The second electron miniband of a CdZnSe/ZnSe superlattice with four layers in 13.5 nm

At zero in-plane momentum, an electron's envelope u(z) has H = −(d/dz) p (d/dz) + V, with p = (38.1/m) meV nm² for a relative mass m. These model layers repeat without end:

layer | material | d (nm) | V (meV) | m
1 | ZnSe | 1.5 | 250 | 0.16
2 | Cd0.3Zn0.7Se | 5 | 0 | 0.14
3 | ZnSe | 2 | 250 | 0.16
4 | Cd0.3Zn0.7Se | 5 | 0 | 0.14

Enclose miniband 2 for all Bloch vectors, in meV.

All bounds are rounded outwards (lower ones down, upper ones up). Widths, gaps and percentages come from the printed bounds.

A free (Neumann) cut lets u jump, so it can only lower the levels. A hard (Dirichlet) one forces u = 0, and can only raise them. Neither leaves any dependence on the Bloch vector. Cutting all four interfaces leaves boxes with levels V + p(jπ/d)², from j = 0 if free and j = 1 if hard. Here p ≈ 238.125, 272.1, 238.125, 272.1 and pπ²/d² ≈ 1045, 107.4, 587.5, 107.4. Rounded outwards, the free levels start 0, 0, 107 and the hard ones 108, 108, 430.

Cutting through the middles of layers 1 and 3 leaves two wells.

between layers | lowest free levels ≥ | lowest hard levels ≤
1 and 3 | 40.0, 158.4 | 62.1, 247.9
3 and 1 | 40.0, 158.4 | 62.1, 247.9

Sorted, these put miniband 2 in [40.0, 62.1] and miniband 3 above 158.4, which proves a gap between them.

Each level is certified by a count. A layer's solution with end values u and w gives ⟨H − E⟩ = a(u² + w²) − 2buw, where q = √(|E − V|/p), a = pq cot qd and b = pq/sin qd (hyperbolic if E < V). Adding these forms gives an exact Schur complement, a cyclic matrix in which neighbouring interfaces couple by −b (the last by +b if u is antiperiodic). So the levels below E number Σ ⌊qd/π⌋, over layers with E > V, plus that matrix's negative pivots (Wittrick–Williams).

By Floquet theory the bottom of miniband 2 is the second antiperiodic level. At E = 51.7, with p and q unrounded in the later columns:

layer | E − V | q | qd | a | b
1 | −198.3 | 0.9126 | 1.369 | 247.38 | 118.22
2 | 51.7 | 0.4359 | 2.179 | −82.64 | 144.56
3 | −198.3 | 0.9126 | 1.825 | 228.90 | 71.93
4 | 51.7 | 0.4359 | 2.179 | −82.64 | 144.56

From the interface before layer 1, the diagonal is 164.74, 164.74, 146.26, 146.26 and the corner entry 144.56. These rounded entries have pivots 165, 79.9, −115, 0.95, of the same signs as the exact ones, so the count is 0 + 1 = 1 and the bottom is above 51.7.

The top of miniband 2 is the second periodic level. At E = 62.1:

layer | E − V | q | qd | a | b
1 | −187.9 | 0.8883 | 1.332 | 243.18 | 119.96
2 | 62.1 | 0.4777 | 2.388 | −138.67 | 190.08
3 | −187.9 | 0.8883 | 1.777 | 224.00 | 73.70
4 | 62.1 | 0.4777 | 2.388 | −138.67 | 190.08

From the interface before layer 1, the diagonal is 104.51, 104.51, 85.33, 85.33 and the corner entry −190.08. These rounded entries have pivots 105, −33.2, 1174, −3.9, of the same signs as the exact ones, so the count is 0 + 2 = 2 and the top is below 62.1.

Bisecting on the same count gives the levels for each choice of cut:

cut at | bottom ≥ | top ≤ | excess over the last row's width | time
every interface | 0 | 108 | 952% | –
every barrier | 40.0 | 62.1 | 115% | 0.2 s
middle of layer 1 only | 46.8 | 62.1 | 49% | 54 ms on average
middle of layer 2 only | 49 | 159 | 971% | –
middle of layer 3 only | 51.74 | 62.01 | none to these digits | –
middle of layer 4 only | 49 | 159 | 971% | –
no cut | 51.74 | 62.01 | – | 42 ms

With no cut, the bottom is also at most 51.75 and the top at least 62.00, so the width lies in [10.25, 10.27]. Miniband 1 ends in [46.89, 46.90], so the gap below lies in [4.84, 4.86]. Miniband 3 starts in [158.41, 158.42], so the gap above lies in [96.40, 96.42].